Three spinless fermions on a ring with a barrier

Three spinless fermions (ħ = m = 1) move in the continuum on a ring of circumference 16, with −8 ≤ x ≤ 8, in the potential v(x) = 0.5χ[−0.5, 0.5], where χ is 1 on its interval and 0 elsewhere. They have the Rydberg-dressed repulsion w(r) = 0.5/[1 + (r/2)⁶] along the chord r = (16/π)|sin(πΔx/16)|. E is the lowest level without flux. What does a flux Φ of half a quantum do?

Bounds, including those on w and one-particle levels, are rounded outwards (lower ones down, upper ones up). Gaps come from the printed numbers.

The lowest one-particle levels are:
Φ | orbital | free wavenumber | energy to first order in v | certified at least
0 | 1 | 0 | 0 + 0.0313 | 0.0133
0 | 2, 3 | ±(1/8)π | 0.0771 + 0.0313 ± 0.0305 | 0.0778, 0.1253
0 | 4, 5 | ±(1/4)π | 0.3084 + 0.0313 ± 0.0281 | 0.3112, 0.3678
0 | 6, 7 | ±(3/8)π | 0.6940 + 0.0313 ± 0.0245 | 0.7001, 0.7542
½ | 1, 2 | ±(1/16)π | 0.0193 + 0.0313 ± 0.0310 | 0.0194, 0.0542
½ | 3, 4 | ±(3/16)π | 0.1735 + 0.0313 ± 0.0295 | 0.1751, 0.2292
Dropping w gives E ≥ 0.0133 + 0.0778 + 0.1253 = 0.2164, and w ≥ w(16/π) ≥ 0.001 for each of three pairs raises that to 0.2194.

A preliminary trial state gives E ≤ 0.32. Bazley's inequality w ≥ P[P(w + c)⁻¹P]⁻¹P − c holds for any projection P and shift c > 0. If P keeps the orbital products with energy under the cutoff 0.32 + 3c, all others stay at or above 0.32, and a finite matrix gives the bound. Projected singly, the pairs in the orbitals (1,2,3), even or odd under exchange, would trade means for harmonic means:
pair | number | ⟨w⟩ | 1/⟨1/(w + 0.02)⟩ − 0.02
(1,2) odd | 1 | 0.140 − 0.117 ≈ 0.023 | 0.007
(1,3) odd | 1 | 0.125 − 0.093 ≈ 0.032 | 0.008
(2,3) odd | 1 | 0.117 − 0.055 ≈ 0.062 | 0.016
First order is about 0.2164 + 0.023 + 0.032 + 0.062 ≈ 0.333. The cutoff 0.38 keeps one state and gives 0.248. The best trial state's main configurations in the first eight orbitals have these uncertified weights.
orbitals | energy | in that matrix's lowest state | in the best trial state
(1,2,3) | 0.0133 + 0.0778 + 0.1253 = 0.2164 | 1.0000 | 0.9678
(1,4,5) | 0.0133 + 0.3112 + 0.3678 = 0.6923 | left out | 0.0142
(1,3,4) | 0.0133 + 0.1253 + 0.3112 = 0.4498 | left out | 0.0092
(2,4,6) | 0.0778 + 0.3112 + 0.7001 = 1.0891 | left out | 0.0016
(3,4,5) | 0.1253 + 0.3112 + 0.3678 = 0.8043 | left out | 0.0013
(1,6,7) | 0.0133 + 0.7001 + 0.7542 = 1.4676 | left out | 0.0011
(2,5,7) | 0.0778 + 0.3678 + 0.7542 = 1.1998 | left out | 0.0010
all others | – | under 0.0005 | 0.0038

Rayleigh–Ritz gives upper bounds, and gaps are relative to w's effect, 0.0950.
c | cutoff | states | lower | upper | gap | time
0.02 | 0.38 | 1 | 0.248 | 0.334 | 91% | 20 ms
0.15 | 0.77 | 9 | 0.294 | 0.321 | 28% | 20 ms
0.3 | 1.22 | 27 | 0.3052 | 0.3140 | 9.3% | 20 ms
0.7 | 2.42 | 90 | 0.31076 | 0.31160 | 0.88% | 30 ms
1.5 | 4.82 | 269 | 0.31126 | 0.31140 | 0.15% | 50 ms
3 | 9.32 | 783 | 0.311352 | 0.311368 | 0.017% | 0.29 s
At the fixed cutoff 4.82, c = 0.075 gives 0.31074, c = 0.75 gives 0.31116, c = 1.5 gives 0.31126 and c = 1.65 gives only the omitted states' 4.82 − 3 × 1.65 = −0.13. Altogether 0.311352 ≤ E ≤ 0.311368.

The same method encloses the other state.
state | bound without w | main orbitals and weight | lower | upper | minus E
lowest level at Φ = ½ | 0.2487 | (1,2,3), 97% | 0.340633 | 0.340647 | [0.029265, 0.029295]
The flux raises the ground state by between 0.029265 and 0.029295.

Other repulsions give:
w | ground state at Φ = 0 | at Φ = ½ | shift
0.05/[1 + (r/2)⁶] | [0.22790, 0.22792] | [0.25992, 0.25993] | [0.03200, 0.03203]
0.125/[1 + (r/2)⁶] | [0.24403, 0.24405] | [0.27554, 0.27556] | [0.03149, 0.03153]
0.25/[1 + (r/2)⁶] | [0.26866, 0.26870] | [0.29936, 0.29940] | [0.03066, 0.03074]
0.75/[1 + (r/2)⁶] | [0.34753, 0.34768] | [0.37566, 0.37581] | [0.02798, 0.02828]